A four-state model of the π population of O6 in divinyl ketone, bounded by hand

Divinyl ketone, C₅H₆O, is the planar all-trans zigzag CH₂–CH–C(O)–CH–CH₂, numbered 1 to 5 in that order, with O6 on C3. Its chain bonds lie in the yz plane at ±30° to +y, with the even atoms towards +z, and all its angles are 120°. Its bonds, and their symmetric copies, are C1–C2 = 1.34, C2–C3 = 1.50, C3–O6 = 1.22 and C–H = 1.09 Å. Take the Coulomb Hamiltonian Ĥ of 6 π electrons (38 more are frozen) in 6 orbitals: π₁² π₂² π₃² of Hartree–Fock (RHF) in cc-pVDZ, and the 3 virtual π combinations closest to the STO-3G space. A is the π population of O6, the number of electrons in its atomic orbital. Atomic orbitals are the valence STO-3G functions, projected on the active orbitals and Löwdin-orthogonalized.

Keep only the RHF determinant Φ and the normalized parts π₂ π₃ → π₄ π₅ of ĤΦ, π₃ → π₄ of AΦ and π₃² → π₄² of ĤΦ. In that order, rounding defines a finite model. With rows separated by semicolons, the energy above Φ's, in 0.01 Eh, is
H = [0, 8, 0, 6; 8, 94, −4, −15; 0, −4, 36, 0; 6, −15, 0, 65],
and A = 1.3928 + 0.01B, with
B = [0, 0, 31, 0; 0, −5, 0, 0; 31, 0, −5, 31; 0, 0, 31, −9].
Enclose ⟨B⟩ in the lowest eigenvector ψ of H, whose eigenvalue is E₀. Bounds are rounded outwards.

The bounds on s² and 2sΔ, and the second proof's energy U, are rounded up before they are used. Widths and the percentage come from the printed numbers.

Without its first row and column, H has Gershgorin discs that start at 94 − 4 − 15 = 75, 36 − 4 = 32 and 65 − 15 = 50. By interlacing, its second eigenvalue is at least β = 32. The discs of B give −67 ≤ B ≤ 57. A trial vector with mean energy U and variance σ² is within an angle of ψ whose sine s obeys s² ≤ σ²/(σ² + (β − U)²). If B has mean b and variance Δ² in it, splitting ψ along and across it gives b − 2sΔ − s²(b + 67) ≤ ⟨B⟩ ≤ b + 2sΔ + s²(57 − b).

Φ itself has U = b = 0, σ² = 8² + 6² = 100 and Δ² = 31² = 961. So s² ≤ 100/(100 + 32²) ≈ 0.0890, 2sΔ ≤ 18.5, and ⟨B⟩ lies in [−25, 24].

First-order perturbation theory gives (1, −8/94, 0/36, −6/65), and 20 times that rounds to v = (20, −2, 0, −2). Then v·v = 408, Hv = (−28, 2, 8, 20) and Bv = (0, 10, 558, 18), so U = −604/408 ≈ −1.480392, σ² = 1252/408 − U² ≈ 0.87707, b = −56/408 ≈ −0.137 and Δ² = 311788/408 − b² ≈ 764.2. So s² ≤ 0.87707/(0.87707 + 33.48²) ≈ 0.000782, 2sΔ ≤ 1.55, and ⟨B⟩ lies in [−1.8, 1.5].

Correcting each entry but the first by its residual over H_ii − U gives (20, −2 + 1/95.5, −8/37.5, −2 − 17/66.5), and 5 times that rounds to v = (100, −10, −1, −11). Then v·v = 10222, Hv = (−146, 29, 4, 35) and Bv = (−31, 50, 2764, 68), so U = −15279/10222 ≈ −1.4947173, σ² = 23398/10222 − U² ≈ 0.054805, b = −7112/10222 ≈ −0.696 and Δ² = 7647781/10222 − b² ≈ 747.7. So s² ≤ 0.054805/(0.054805 + 33.495²) ≈ 4.89×10⁻⁵, 2sΔ ≤ 0.383, and ⟨B⟩ lies in [−1.09, −0.30].

A second proof needs no gap. If H + λB − L is positive, its mean in ψ gives λ⟨B⟩ ≥ L − E₀ ≥ L − U, with U = −1.49471 from the last v. Each L is just under the lowest eigenvalue of H + λB, found numerically, at the best of 12 round λ of each sign. For λ = 0.005 and L = −1.49985 that matrix is [1.49985, 8, 0.155, 6; 8, 95.47485, −4, −15; 0.155, −4, 37.47485, 0.155; 6, −15, 0.155, 66.45485]. Eliminating from the last row up, exactly but shown rounded, leaves [0.958129, 9.354303, 0.141006; 9.354303, 92.089093, −3.965014; 0.141006, −3.965014, 37.474488], then [0.957598, 9.369222; 9.369222, 91.669572], and finally 0.957598 − 9.369222²/91.669572 ≈ 3×10⁻⁶. All pivots are positive, so ⟨B⟩ ≥ (−1.49985 + 1.49471)/0.005 = −1.028.

For λ = −0.005 and L = −1.49237 that matrix is [1.49237, 8, −0.155, 6; 8, 95.51737, −4, −15; −0.155, −4, 37.51737, −0.155; 6, −15, −0.155, 66.53737]. Eliminating from the last row up, exactly but shown rounded, leaves [0.951321, 9.352623, −0.141023; 9.352623, 92.135812, −4.034943; −0.141023, −4.034943, 37.517009], then [0.950791, 9.337456; 9.337456, 91.701855], and finally 0.950791 − 9.337456²/91.701855 ≈ 1×10⁻⁵. All pivots are positive, so ⟨B⟩ ≤ (−1.49237 + 1.49471)/(−0.005) = −0.468.

The second proof's interval is 1.4 times narrower than the first proof's best. Together they put ⟨B⟩ in [−1.028, −0.468], and this model's ⟨A⟩ in [1.38252, 1.38812]. Diagonalization (uncertified) gives E₀ = −1.49560, a second eigenvalue of 35.7 against β = 32, and ⟨B⟩ = −0.749, of whose size the width is 75%. With all ¹A₁ states of these orbitals, ⟨A⟩ would be 1.302; the bounds cover neither the truncation nor the rounding.